The hyperfine ground state of an organic triplet with 17 nuclei

A spin 1, S₁, has H = Σ A S₁·I (model values, MHz) with 2 × ¹H (I = 1/2, A = 40), 2 × ¹H (I = 1/2, A = 30), 2 × ¹³C (I = 1/2, A = 20), 2 × ¹³C (I = 1/2, A = 5), 1 × ¹³C (I = 1/2, A = 4), 4 × ¹⁴N (I = 1, A = 1), 2 × ¹⁴N (I = 1, A = −15) and 2 × ¹⁴N (I = 1, A = −60). Bound the lowest energy E₀.

Bounds are rounded outwards (lower ones down, upper ones up), term by term in the sums for δ. Errors come from the printed bounds.

E₀ is at least the sum of the minima of H's parts, and for spins a ≤ b a dot product lies between −a(b+1) and ab. Nucleus by nucleus, E₀ ≥ −2×40×(1/2)×(1 + 1) − 2×30×(1/2)×(1 + 1) − 2×20×(1/2)×(1 + 1) − 2×5×(1/2)×(1 + 1) − 4×(1/2)×(1 + 1) − 4×1×1×(1 + 1) − 2×15×1×1 − 2×60×1×1 = −352.

Call the groups' total spins S₂ to S₉. A star of bonds has no sign problem, so by Perron–Frobenius the ground state has each at its largest size, K = 2×1/2 = 1 for S₂, 2×1/2 = 1 for S₃, 2×1/2 = 1 for S₄, 2×1/2 = 1 for S₅, 1/2 for S₆, 4×1 = 4 for S₇, 2×1 = 2 for S₈ and 2×1 = 2 for S₉. Lieb–Mattis gives its total spin, S = |1 + 1 + 1 + 1 + 1/2 + 4 − 2 − 2 − 1| = 7/2. The collinear state gives E₀ ≤ −1×(40×1 + 30×1 + 20×1 + 5×1 + 4×1/2 + 1×4 + 15×2 + 60×2) = −251, and group by group E₀ ≥ −40×1×(1 + 1) − 30×1×(1 + 1) − 20×1×(1 + 1) − 5×1×(1 + 1) − 4×(1/2)×(1 + 1) − 1×1×(4 + 1) − 15×1×2 − 60×1×2 = −349.

Slice the couplings into nested layers, each with one coupling to a sum of spins S(…):
  10 S₁·S₂ ≥ −10×1×(1 + 1) = −20
  10 S₁·S(2,3) ≥ −10×1×(2 + 1) = −30
  15 S₁·S(2,3,4) ≥ −15×1×(3 + 1) = −60
  S₁·S(2,3,4,5) ≥ −1×1×(4 + 1) = −5
  3 S₁·S(2…6) ≥ −3×1×(9/2 + 1) = −16.5
  S₁·S(2…7) ≥ −1×1×(17/2 + 1) = −9.5
  −15 S₁·S₈ ≥ −15×1×2 = −30
  −60 S₁·S₉ ≥ −60×1×2 = −120
So E₀ ≥ −291.

The negative couplings give at least −150, and the positive ones can be treated better. Split S₁ into 2 spins 1/2, and minimize each alone. For spin 1/2 and A > 0 the ground state has every group up and the central spin down, mixed with single flip-flops. Its energy is −ΣAK/2 − δ, where the secular equation reads δ = Σ A²K/(2ΣAK + 2δ − A). Here 2ΣAK = 202 and A²K = 40²×1 = 1600, 30²×1 = 900, 20²×1 = 400, 5²×1 = 25, 4²×1/2 = 8, 1²×4 = 4. The right side falls with δ, so upper and lower bounds alternate, starting from half the largest A:
  δ ≤ 20 gives δ ≥ 1600/202 + 900/212 + 400/222 + 25/237 + 8/238 + 4/241 ≥ 7.92 + 4.24 + 1.8 + 0.1 + 0.03 + 0.01 = 14.1
  δ ≥ 14.1 gives δ ≤ 1600/190.2 + 900/200.2 + 400/210.2 + 25/225.2 + 8/226.2 + 4/229.2 ≤ 8.42 + 4.5 + 1.91 + 0.12 + 0.04 + 0.02 = 15.01
  δ ≤ 15.01 gives δ ≥ 1600/192.02 + 900/202.02 + 400/212.02 + 25/227.02 + 8/228.02 + 4/231.02 ≥ 8.332 + 4.455 + 1.886 + 0.11 + 0.035 + 0.017 = 14.835
  δ ≥ 14.835 gives δ ≤ 1600/191.67 + 900/201.67 + 400/211.67 + 25/226.67 + 8/227.67 + 4/230.67 ≤ 8.348 + 4.463 + 1.89 + 0.111 + 0.036 + 0.018 = 14.866
So E₀ ≥ −150 − 2×(202/4 + 14.866) = −280.732.

From above, couple spins of sizes a and b to c (a ⊗ b → c), step by step. In a coupled state Sᵢ acts as gᵢS(X) (projection theorem), with g = 1 at first. Joining X to Y adds the energy G times the product S(X)·S(Y), where G = Σ A gᵢgⱼ over the bonds between them:
  Align S(1,8,9) to 5: g = 1/5 for spin 1 and 2/5 for spin 2, inner bonds −15×2 − 60×2 = −150.
  Align S(2,3,4,5) to 4: g = 1/4.
  Align S(6,7) to 9/2: g = 1/9 for spin 1/2 and 8/9 for spin 4.
  S(1,8,9) with S(2,3,4,5), 5 ⊗ 4 → 1: product (2 − 30 − 20)/2 = −24, G = 40×(1/5)×(1/4) + 30×(1/5)×(1/4) + 20×(1/5)×(1/4) + 5×(1/5)×(1/4) = 4.75, energy −114; g scales by (30 − 24)/2 = 3 and −2.
  S(1…5,8,9) with S(6,7), 1 ⊗ 9/2 → 7/2: product (15.75 − 2 − 24.75)/2 = −5.5, G = 4×(1/9)×(3/5) + 1×(3/5)×(8/9) = 0.8, energy −4.4.
So E₀ ≤ −150 − 114 − 4.4 = −268.4, with S = 7/2.

Diagonalizing 7746 states certifies −273.41 ≤ E₀ ≤ −273.40 MHz. Measured from the upper end, and relative to the 22.4 that it gains below the collinear state, the errors are 351% for nuclei, 338% for groups, 79% for layers, 33% for δ and 22% for the coupled state. At total Sᶻ = 7/2, ⟨Sᶻ⟩ ≈ −0.574 for S₁, 0.564 for S₂, 0.580 for S₃, 0.604 for S₄, 0.731 for S₅, 0.381 for S₆, 3.805 for S₇, −1.356 for S₈ and −1.234 for S₉, which add up to it apart from rounding.